Ising model on the simple cubic lattice, with J₁, J₂, J₃, J₄ and J₅

The infinite simple cubic lattice consists of the integer points (x, y, z), with metric R² = x² + y² + z². Each site has a spin σ = ±1, and H = Σ J σᵢσⱼ, counting each pair once, with couplings labelled by symmetry class.

class | R² | example | pairs per site
1 | 1 | (0,0,0) to (1,0,0) | 3
2 | 2 | (0,0,0) to (1,1,0) | 6
3 | 3 | (0,0,0) to (1,1,1) | 4
4 | 4 | (0,0,0) to (2,0,0) | 3
5 | 5 | (0,0,0) to (2,1,0) | 12

Bound the ground-state energy per site, E₀, for (J₁, J₂, J₃, J₄, J₅) = (10, 3, 2, −2, −1), (8, 2, 4, 1, −1), (2, 1, 1, 1, −1) and (10, 7, 8, 5, −9).

With spatial averages C = ⟨σᵢσⱼ⟩, the energy per site is E = 3J₁C₁ + 6J₂C₂ + 4J₃C₃ + 3J₄C₄ + 12J₅C₅. An inequality that holds in every state of a small cluster can be averaged over all the cluster's symmetry images. That makes it a linear constraint on these moments in any configuration, periodic or not. Below, a, b, c, … are the values on a cluster's sites, in order, and brackets give the classes of their pairs. Each step adds a constraint that the last optimum violates, and minimizes E again. The steps were picked from a wider search, with the final certificate known.

For (10, 3, 2, −2, −1), E = 30C₁ + 18C₂ + 8C₃ − 6C₄ − 12C₅. Term by term, E ≥ −74 at the moments (C₁, C₂, C₃, C₄, C₅) = (−1, −1, −1, 1, 1).
On the right triangle a (0,0,0), b (1,0,0), c (0,1,0) [ab, ac in class 1; bc in 2], ⟨(a+b+c)²⟩ = 3 + 4C₁ + 2C₂ ≥ 1, as the sum is odd, so L₁ = 1 + 2C₁ + C₂ ≥ 0. It was −2 at the last optimum; now linear programming gives E ≥ −44 at (0, −1, −1, 1, 1).
On the right triangle a (0,0,0), b (2,0,0), c (0,1,0) [ac in 1; ab in 4; bc in 5], (a−b+c)² ≥ 1 gives L₂ = 1 + C₁ − C₄ − C₅ ≥ 0. It was −1; now E ≥ −38 at (0, −1, −1, 0, 1).
On (0,0,0), (1,1,0), (0,0,1) [ac in 1; ab in 2; bc in 3], (a+b+c)² ≥ 1 gives L₃ = 1 + C₁ + C₂ + C₃ ≥ 0. It was −1; now E ≥ −30 at (0, −1, 0, 0, 1).
On (0,0,0), (2,1,0), (1,2,0) [bc in 2; ab, ac in 5], (b+c−a)² ≥ 1 gives L₄ = 1 + C₂ − 2C₅ ≥ 0. It was −2; now E ≥ −26 at (−1, 1, −1, −1, 1).
On (0,0,0), (2,0,0), (1,2,0) [ab in 4; ac, bc in 5], (a+b−c)² ≥ 1 gives L₅ = 1 + C₄ − 2C₅ ≥ 0. It was −2; now E ≥ −25 at (−1/2, 0, −1/2, 0, 1/2).
On a (0,0,0), b (2,0,0), c (0,1,0), d (1,1,0), e (0,0,1) [ac, ae, cd in 1; ad, bd, ce in 2; de in 3; ab in 4; bc, be in 5], ⟨(a−b+c+d+e)²⟩ = 5 + 6C₁ + 2C₂ + 2C₃ − 2C₄ − 4C₅ ≥ 1, so L₆ = 2 + 3C₁ + C₂ + C₃ − C₄ − 2C₅ ≥ 0. It was −1; now E ≥ −24 at (0, −1, 0, 1, 0).
On a (0,0,0), b (1,0,0), c (0,1,0), d (1,1,0), e (0,0,1), f (1,0,1), g (0,1,1) [ab, ac, ae, bd, bf, cd, cg, ef, eg in 1; ad, af, ag, bc, be, ce, df, dg, fg in 2; bg, cf, de in 3], ⟨(a+b+c+d+e+f+g)²⟩ = 7 + 18C₁ + 18C₂ + 6C₃ ≥ 1, so L₇ = 1 + 3C₁ + 3C₂ + C₃ ≥ 0. It was −2; now E ≥ −17 at (−1/2, 0, 1/2, 0, 1/2).
On a (0,−1,0), b (−1,0,0), c (0,0,0), d (1,0,0), e (0,1,0), f (0,0,2) [ac, bc, cd, ce in 1; ab, ad, be, de in 2; ae, bd, cf in 4; af, bf, df, ef in 5], ⟨(a+b+2c+d+e−f)²⟩ = 9 + 16C₁ + 8C₂ − 8C₅ ≥ 1, so L₈ = 1 + 2C₁ + C₂ − C₅ ≥ 0. It was −1/2; now E ≥ −16 at (−2/3, 1/3, 0, 1/3, 0).
The certificate is E + 16 = 2L₂ + 4L₆ + 4L₇ + 2L₈, in which no term is negative. From above, a search of periodic cells suggests σ = −1 only where 2x + 2y + z ≡ 0, 1 mod 4 (4-site cell). Per cell 10 of 12, 8 of 24, 8 of 16, 4 of 12 and 24 of 48 pairs are antiparallel, which matches the optimum, so E₀ = −16.
Relative to the ordering energy (a uniformly random configuration’s energy minus this one’s), 16, the gap went 363%, 175%, 138%, 88%, 63%, 56%, 50%, 6.3%, 0, and dropping one constraint reopens it to 6.3% (L₂), 25% (L₆), 50% (L₇) or 6.3% (L₈). For general couplings the multipliers are 3J₁ − 6J₂ + 12J₅ on L₁, 4J₂ − J₁ − 4J₃ − 4J₄ on L₂, J₁ − 4J₂ + 4J₃ + J₄ on L₆, 4J₂ − J₁ − J₄ on L₇ and 4J₂ + 2J₄ − J₁ − 4J₃ − 12J₅ on L₈. Varying J₄ alone, the proof holds for −3 ≤ J₄ ≤ −3/2. Below −3 the structure is beaten by σ = −1 only where x + y + z ≡ 0 mod 2 (2-site cell, rock-salt order), with moments (−1, 1, −1, 1, −1).

For (8, 2, 4, 1, −1), E = 24C₁ + 12C₂ + 16C₃ + 3C₄ − 12C₅. With L₁ to L₈, E ≥ −31 at (−1, 1, −1, −1, 0).
On (0,0,0), (1,0,0), (2,0,0) [ab, bc in 1; ac in 4], (a+b+c)² ≥ 1 gives L₉ = 1 + 2C₁ + C₄ ≥ 0. It was −2; now E ≥ −25 at (−1/3, 1/3, −1, −1/3, 1/3).
On a (1,0,−1), b (0,−1,0), c (2,0,0), d (0,1,0), e (1,0,1) [ac, ce in 2; ab, ad, be, de in 3; ae, bd in 4; bc, cd in 5], ⟨(a+b−c+d+e)²⟩ = 5 − 4C₂ + 8C₃ + 4C₄ − 4C₅ ≥ 1, so L₁₀ = 1 − C₂ + 2C₃ + C₄ − C₅ ≥ 0. It was −2; now E ≥ −16 at (−1/2, 1/4, −1/4, 0, 1/4).
On a (0,0,−1), b (2,0,−1), c (0,0,0), d (1,0,0), e (2,0,0), f (0,1,0), g (1,1,0), k (2,1,0), l (1,2,0), m (1,0,1), o (1,1,1), add these lines, whose means follow the arrows:
  2(dm + mo) + cd + cf + de + ek + gl → 9C₁
  2do + cm + df + dk + em + fo + ko − (ad + bd + fl + gm + kl) − 2lo → C₂
  ag + bg + co + eo + fm + km → 6C₃
  ab − 2dl → −C₄
  −(ae + bc + cl + el) − 2(am + bm) − 3lm → −11C₅
  2(al + bl) − (ak + ao + bf + bo) → 0, in a further class 6, with R² = 6
Over 2¹¹ states the least sum is −8, so L₁₁ = 8 + 9C₁ + C₂ + 6C₃ − C₄ − 11C₅ ≥ 0. It was −1/2; now E ≥ −47/3 at (−5/9, 1/3, −1/3, 1/9, 1/9).
The certificate is E + 47/3 = (2/3)L₆ + (14/3)L₇ + L₉ + (10/3)L₁₀ + (2/3)L₁₁. Take σ = −1 only where 2x + 3y − 2z ≡ 0, 1, 2 mod 6 (6-site cell). Per cell 14 of 18, 12 of 36, 16 of 24, 8 of 18 and 32 of 72 pairs are antiparallel, which matches the optimum, so E₀ = −47/3.
Relative to the ordering energy, 47/3, the gap went 98%, 60%, 2.1%, 0, and dropping one constraint reopens it to 1.1% (L₆), 28% (L₇), 2.1% (L₉), 38% (L₁₀) or 2.1% (L₁₁). The simpler choice of σ = −1 only where x + y + z ≡ 0 mod 2 (2-site cell, rock-salt order) has moments (−1, 1, −1, 1, −1), so the certificate's nonzero term is L₁₁ = 4, and it lies (2/3)·4 = 8/3 above the lower bound.

For (2, 1, 1, 1, −1), E = 6C₁ + 6C₂ + 4C₃ + 3C₄ − 12C₅. With L₁ to L₁₁, E ≥ −91/11 at (−5/33, −1/11, −3/11, −1/11, 5/11).
On a (0,0,−1), b (0,−1,0), c (1,−1,0), d (0,0,0), e (1,0,0), f (2,0,0), g (0,1,0), k (1,1,0), l (0,0,1) [ad, bc, bd, ce, de, dg, dl, ef, ek, gk in 1; ab, ae, ag, be, bl, cd, cf, dk, eg, el, fk, gl in 2; ac, ak, cl, kl in 3; al, bg, ck, df in 4; af, bf, bk, cg, fg, fl in 5], ⟨(a+b+c+d+e−f+g+k+l)²⟩ = 9 + 16C₁ + 16C₂ + 8C₃ + 4C₄ − 4C₅ ≥ 1, so L₁₂ = 2 + 4C₁ + 4C₂ + 2C₃ + C₄ − C₅ ≥ 0. It was −2/33; now E ≥ −501/61 at (−9/61, −5/61, −33/122, −5/61, 28/61).
On a cluster of 14 sites, optimized weights (not listed), checked on all 2¹⁴ states, give L₁₃ = 4 + 2C₁ + 2C₂ + 2C₃ + C₄ − 9C₅ ≥ 0. It was −74/61; now E ≥ −7 at (−1/3, 0, 0, −1/3, 1/3).
The certificate is E + 7 = L₅ + L₁₂ + L₁₃. Take σ = −1 only where x + 2y − z ≡ 0, 1 mod 4 (4-site cell). Per cell 8 of 12, 12 of 24, 8 of 16, 8 of 12 and 16 of 48 pairs are antiparallel, which matches the optimum, so E₀ = −7.
Relative to the ordering energy, 7, the gap went 18%, 17%, 0, and dropping one constraint reopens it to 9.5% (L₅), 4.5% (L₁₂) or 17% (L₁₃). For general couplings the multipliers are (30J₂ + 14J₄ − 7J₁ − 32J₃ − 8J₅)/6 on L₅, (2J₁ + 12J₂ − 20J₃ − 4J₄ − 8J₅)/3 on L₇, (3J₁ − 6J₂)/2 on L₉, (14J₃ + 4J₄ + 8J₅ − 2J₁ − 3J₂)/3 on L₁₂ and (J₁ − 3J₂ + 2J₃ − 2J₄ − 4J₅)/3 on L₁₃. Varying J₄ alone, the proof holds for 4/7 ≤ J₄ ≤ 1.

For (10, 7, 8, 5, −9), E = 30C₁ + 42C₂ + 32C₃ + 15C₄ − 108C₅. With L₁ to L₁₃, E ≥ −410/7 at (2/7, −3/7, −4/7, 0, 2/7).
On (1,0,0), (0,1,0), (0,0,1) [all pairs in class 2], (a+b+c)² ≥ 1 gives L₁₄ = 1 + 3C₂ ≥ 0. It was −2/7; now E ≥ −457/8 at (1/6, −1/3, −1/2, −1/24, 7/24).
On a (−1,0,0), b (0,0,0), c (1,0,0), d (0,−1,1), e (0,1,1) [ab, bc in 1; bd, be in 2; ad, ae, cd, ce in 3; ac, de in 4], ⟨(a+b+c+d+e)²⟩ = 5 + 4C₁ + 4C₂ + 8C₃ + 4C₄ ≥ 1, so L₁₅ = 1 + C₁ + C₂ + 2C₃ + C₄ ≥ 0. It was −5/24; now E ≥ −57 at (1/3, −1/3, −1, 1, 1/3).
The certificate is E + 57 = 2L₇ + (27/10)L₁₀ + (117/10)L₁₃ + (49/10)L₁₄ + (3/5)L₁₅. Take σ = −1 only where z ≡ 0 mod 2 (2-site cell). Per cell 2 of 6, 8 of 12, 8 of 8, 0 of 6 and 8 of 24 pairs are antiparallel, which matches the optimum, so E₀ = −57.
Relative to the ordering energy, 57, the gap went 2.8%, 0.22%, 0, and dropping one constraint reopens it to 0.19% (L₇), 18% (L₁₃) or 0.22% (L₁₅). Dropping just L₁₀ or L₁₄ costs nothing. As C₅ = 1/3 − (1/10)L₁₀ − (1/10)L₁₃ − (1/30)L₁₄ + (1/5)L₁₅, any configuration within ε of E₀ has 1/3 − (1/27)ε ≤ C₅ ≤ 1/3 + (1/3)ε.

The searches whose results were kept took 3 s.